Building the Kantorovich potential of five electrons on 9 sites of a body-centred cubic lattice

A finite lattice model has five electrons, at most one per site. With coordinates in units of 1/√3, the sites are A (4,1,0), B (0,5,0), C (3,0,1), D (3,2,1), E (1,4,1), F (5,4,1), G (2,3,2), H (4,3,2), J (5,2,3). The Coulomb pair energy 100/r is rounded to w = 100, 87, 61, 52, 50, 43, 40, 39, 35, 33, 31, 29, 26 at squared distances r² = 1, 4/3, 8/3, 11/3, 4, 16/3, 19/3, 20/3, 8, 9, 32/3, 35/3, 43/3. The mean occupations are ρ = A 0.4, B 0.6, C 0.4, D 0.4, E 0.6, F 0.6, G 0.6, H 0.6, J 0.8. A plan is a mixture of configurations (lists of occupied sites) with these means, and V is the least mean repulsion of any plan. No quantum state with these occupations has less.

The pair energies are
   B   C   D   E  F   G   H   J
A 31 100 100  40 52  50  61  52
B     29  40 100 33  50  35  26
C         87  39 39  52  52  50
D             61 61 100 100  61
E                43 100  52  35
F                    52 100  61
G                        87  52
H                           100

Given any potential u on the sites, call a configuration's repulsion minus its sum of u its net energy. If c is the lowest of the 126 net energies, averaging gives V ≥ c + Σ u_i ρ_i. Start from the Fermi–Amaldi potential, 4/5 of Σ_{j≠i} w_ij ρ_j, rounded: u = A 210, B 153, C 193, D 273, E 209, F 197, G 237, H 264, J 184. The lowest is ABFGJ, with c = 459 − 210 − 153 − 197 − 237 − 184 = −522, so V ≥ −522 + 1053.6 = 531.6.

If every lowest configuration has at most k electrons in a set S, but ρ(S) > k, raising u on S by δ gains δ(ρ(S) − k), until a fuller configuration ties. Each step scans many sets for an S with a large gain. It lists the configurations that are lowest, then one that ties with them soonest and its present net energy. A site written twice counts double, and is raised by 2δ.
1. S = EGHJ has ρ = 2.6 but gets 2 from ABFGJ. ABGHJ has 3 there, at 544 − 210 − 153 − 237 − 264 − 184 = −504, so δ = 18. Now u = (210, 153, 193, 273, 227, 197, 255, 282, 202), c = −558, V ≥ 542.4.
2. S = BE has ρ = 1.2 but gets 1 from ABFGJ, ABGHJ. ABEHJ has 2 there, at 532 − 210 − 153 − 227 − 282 − 202 = −542, so δ = 16. Now u = (210, 169, 193, 273, 243, 197, 255, 282, 202), c = −574, V ≥ 545.6.
3. S = BDEFGH has ρ = 3.4 but gets 3 from ABEHJ, ABFGJ, ABGHJ. BCFGH has 4 there, at 529 − 169 − 193 − 197 − 255 − 282 = −567, so δ = 7. Now u = (210, 176, 193, 280, 250, 204, 262, 289, 202), c = −595, V ≥ 548.4.
4. S = DEFGHJ has ρ = 3.6 but gets 3 from ABEHJ, ABFGJ, ABGHJ, BCFGH. CDEFJ has 4 there, at 537 − 193 − 280 − 250 − 204 − 202 = −592, so δ = 3. Now u = (210, 176, 193, 283, 253, 207, 265, 292, 205), c = −604, V ≥ 550.2.
5. S = DEGH has ρ = 2.2 but gets at most 2 from ABEHJ, ABFGJ, ABGHJ, BCFGH, CDEFJ. BCDEH has 3 there, at 595 − 176 − 193 − 283 − 253 − 292 = −602, so δ = 2. Now u = (210, 176, 193, 285, 255, 207, 267, 294, 205), c = −608, V ≥ 550.6.
6. S = EG has ρ = 1.2 but gets 1 from ABEHJ, ABGHJ, BCDEH, BCFGH, CDEFJ. AEFGJ has 2 there, at 537 − 210 − 255 − 207 − 267 − 205 = −607, so δ = 1. Now u = (210, 176, 193, 285, 256, 207, 268, 294, 205), c = −609, V ≥ 550.8.
7. S = BDEFGHJ has ρ = 4.2 but gets 4 from ABEHJ, ABGHJ, AEFGJ, BCDEH, BCFGH, CDEFJ. BDEFJ has 5 there, at 521 − 176 − 285 − 256 − 207 − 205 = −608, so δ = 1. Now u = (210, 177, 193, 286, 257, 208, 269, 295, 206), c = −613, V ≥ 551.
8. S = DEFGHHJ has ρ = 4.2 but gets 4 from ABEHJ, ABGHJ, AEFGJ, BCDEH, BCFGH, BDEFJ, CDEFJ. BDEHJ has 5 there, at 610 − 177 − 286 − 257 − 295 − 206 = −611, so δ = 2. Now u = (210, 177, 193, 288, 259, 210, 271, 299, 208), c = −621, V ≥ 551.4.

The lowest configurations can now be mixed into ρ, and such a plan attains the bound:
probability | configuration | repulsion | sum of u
0.2 | ABGHJ | 31 + 50 + 61 + 52 + 50 + 35 + 26 + 87 + 52 + 100 = 544 | 1165
0.2 | AEFGJ | 40 + 52 + 50 + 52 + 43 + 100 + 35 + 52 + 61 + 52 = 537 | 1158
0.2 | BCFGH | 29 + 33 + 50 + 35 + 39 + 52 + 52 + 52 + 100 + 87 = 529 | 1150
0.2 | BDEHJ | 40 + 100 + 35 + 26 + 61 + 100 + 61 + 52 + 35 + 100 = 610 | 1231
0.2 | CDEFJ | 87 + 39 + 39 + 50 + 61 + 61 + 61 + 43 + 35 + 61 = 537 | 1158
Hence V = 0.2·544 + 0.2·537 + 0.2·529 + 0.2·610 + 0.2·537 = 551.4, which is 106.6 below the mean field, Σ_{i<j} w_ij ρ_i ρ_j = 658. Relative to that 106.6, the gap was 19% initially, 5.4% after step 2, 1.1% after step 4, 0.56% after step 6 and 0.38% after step 7.